Anisotropic Rabi model with a Stark term: bounds on ⟨σz⟩

A doublet (σz = ±1, σ₊ = σ₋† = |↑⟩⟨↓|) couples to an untruncated oscillator a. In units of a's quantum,
H = a†a + σz + 0.1σz a†a + 0.4(aσ₊ + a†σ₋) + 0.2(a†σ₊ + aσ₋).
Enclose ⟨σz⟩ in the lowest of the states that H connects to |0,↓⟩ (no quanta).

Bounds, which may include a small safety margin, are rounded outwards (lower ones down, upper ones up), and pivots are rounded down. Widths come from the printed numbers.

aσ₊ annihilates |0,↓⟩, and a†σ₊ and a†σ₋ alternately generate |0,↓⟩, |1,↑⟩, |2,↓⟩, |3,↑⟩, |4,↓⟩, …. In this chain d(n) = ⟨n|H|n⟩ and β(n) = ⟨n−1|H|n⟩², counting sites from 0.
|2j,↓⟩: d(2j) = 2j − 1 − 0.1(2j) = 1.8j − 1, β(2j) = 0.16(2j).
|2j+1,↑⟩: d(2j+1) = (2j+1) + 1 + 0.1(2j+1) = 2.2j + 2.1, β(2j+1) = 0.04(2j+1).
Thus d = −1, 2.1, 0.8, 4.3, 2.6, 6.5, 4.4, 8.7, … and β = 0, 0.04, 0.32, 0.12, 0.64, 0.2, 0.96, 0.28, ….

The lowest state is a trial state for H + εσz, whose lowest level therefore obeys E(ε) ≤ E(0) + ε⟨σz⟩. So E(0) is needed from above, and E(±ε) from below. The state ψ = (100, −7, 2) has Σψ² = 10053 and Σdψ² = −10000 + 102.9 + 3.2 = −9893.9, and the links subtract 2(700√0.04 + 14√0.32) ≥ 295.8, so ⟨H⟩ ≤ (−9893.9 − 295.8)/10053 ≤ −1.0135. Its own value of σz, (−10000 + 49 − 4)/10053 ≈ −0.990, is no bound.

For ε = 0.05, d(2j) = 1.8j − 1.05 and d(2j+1) = 2.2j + 2.15. For any weight q > 0, a link can lower the energy by at most qψ(n)² + (β/q)ψ(n−1)², by a completed square. So H ≥ diag R, with R(n) = d(n) − q(n) − β(n+1)/q(n+1) and q(0) = 0. The weights q(2j) = 0.8(2j) and q(2j+1) = 0.8(2j+1) give
R(2j) = 1.8j − 1.05 − 0.8(2j) − 0.05 = 0.2j − 1.1,
R(2j+1) = 2.2j + 2.15 − 0.8(2j+1) − 0.2 = 0.6j + 1.15.
Beyond site 3, R(n) ≥ R(4) = −0.7 ≥ x = −1.0633, so there the pivots of H − x, eliminated inwards by p(n) = d(n) − x − β(n+1)/p(n+1), are at least q(n). From q(4) = 3.2, rounding down:
p(3): 5.4133 − 0.64/3.2 → 5.2133
p(2): 1.8133 − 0.12/5.2133 → 1.7902
p(1): 3.2133 − 0.32/1.7902 → 3.0345
p(0): 0.0133 − 0.04/3.0345 → 0.0001
All are positive, so E(0.05) ≥ −1.0633.

For ε = −0.05, d(2j) = 1.8j − 0.95 and d(2j+1) = 2.2j + 2.05. The same q gives R(2j) = 0.2j − 1 and R(2j+1) = 0.6j + 1.05. Beyond site 3, R(n) ≥ R(4) = −0.6 ≥ x = −0.9643, and from q(4) = 3.2:
p(3): 5.2143 − 0.64/3.2 → 5.0143
p(2): 1.8143 − 0.12/5.0143 → 1.7903
p(1): 3.0143 − 0.32/1.7903 → 2.8355
p(0): 0.0143 − 0.04/2.8355 → 0.0001
So E(−0.05) ≥ −0.9643.

Hence ⟨σz⟩ ≥ (−1.0633 + 1.0135)/0.05 = −0.996 and ⟨σz⟩ ≤ (−1.0135 + 0.9643)/0.05 = −0.984. With more digits in the energies:
last site kept | ε | lower | upper | width/range of σz
1 | ±0.1 | −1.001 | −0.981 | 0.010
1 | ±0.01 | −1.08 | −0.90 | 0.090
1 | ±0.001 | −1.87 | −0.11 | 0.88
3 | ±0.1 | −0.9914 | −0.9900 | 7.0e-4
3 | ±0.01 | −0.99086 | −0.99065 | 1.1e-4
3 | ±0.001 | −0.99117 | −0.99034 | 4.2e-4
5 | ±0.1 | −0.9914 | −0.9900 | 7.0e-4
5 | ±0.01 | −0.99082 | −0.99069 | 6.5e-5
5 | ±0.001 | −0.990762 | −0.990748 | 7.0e-6

The curvature −E″(0) ≈ 0.012 adds about 0.012|ε| to the width at small ε, while errors in the energies are divided by |ε|. From the row with last site 5 and ε = ±0.001, −0.990762 ≤ ⟨σz⟩ ≤ −0.990748.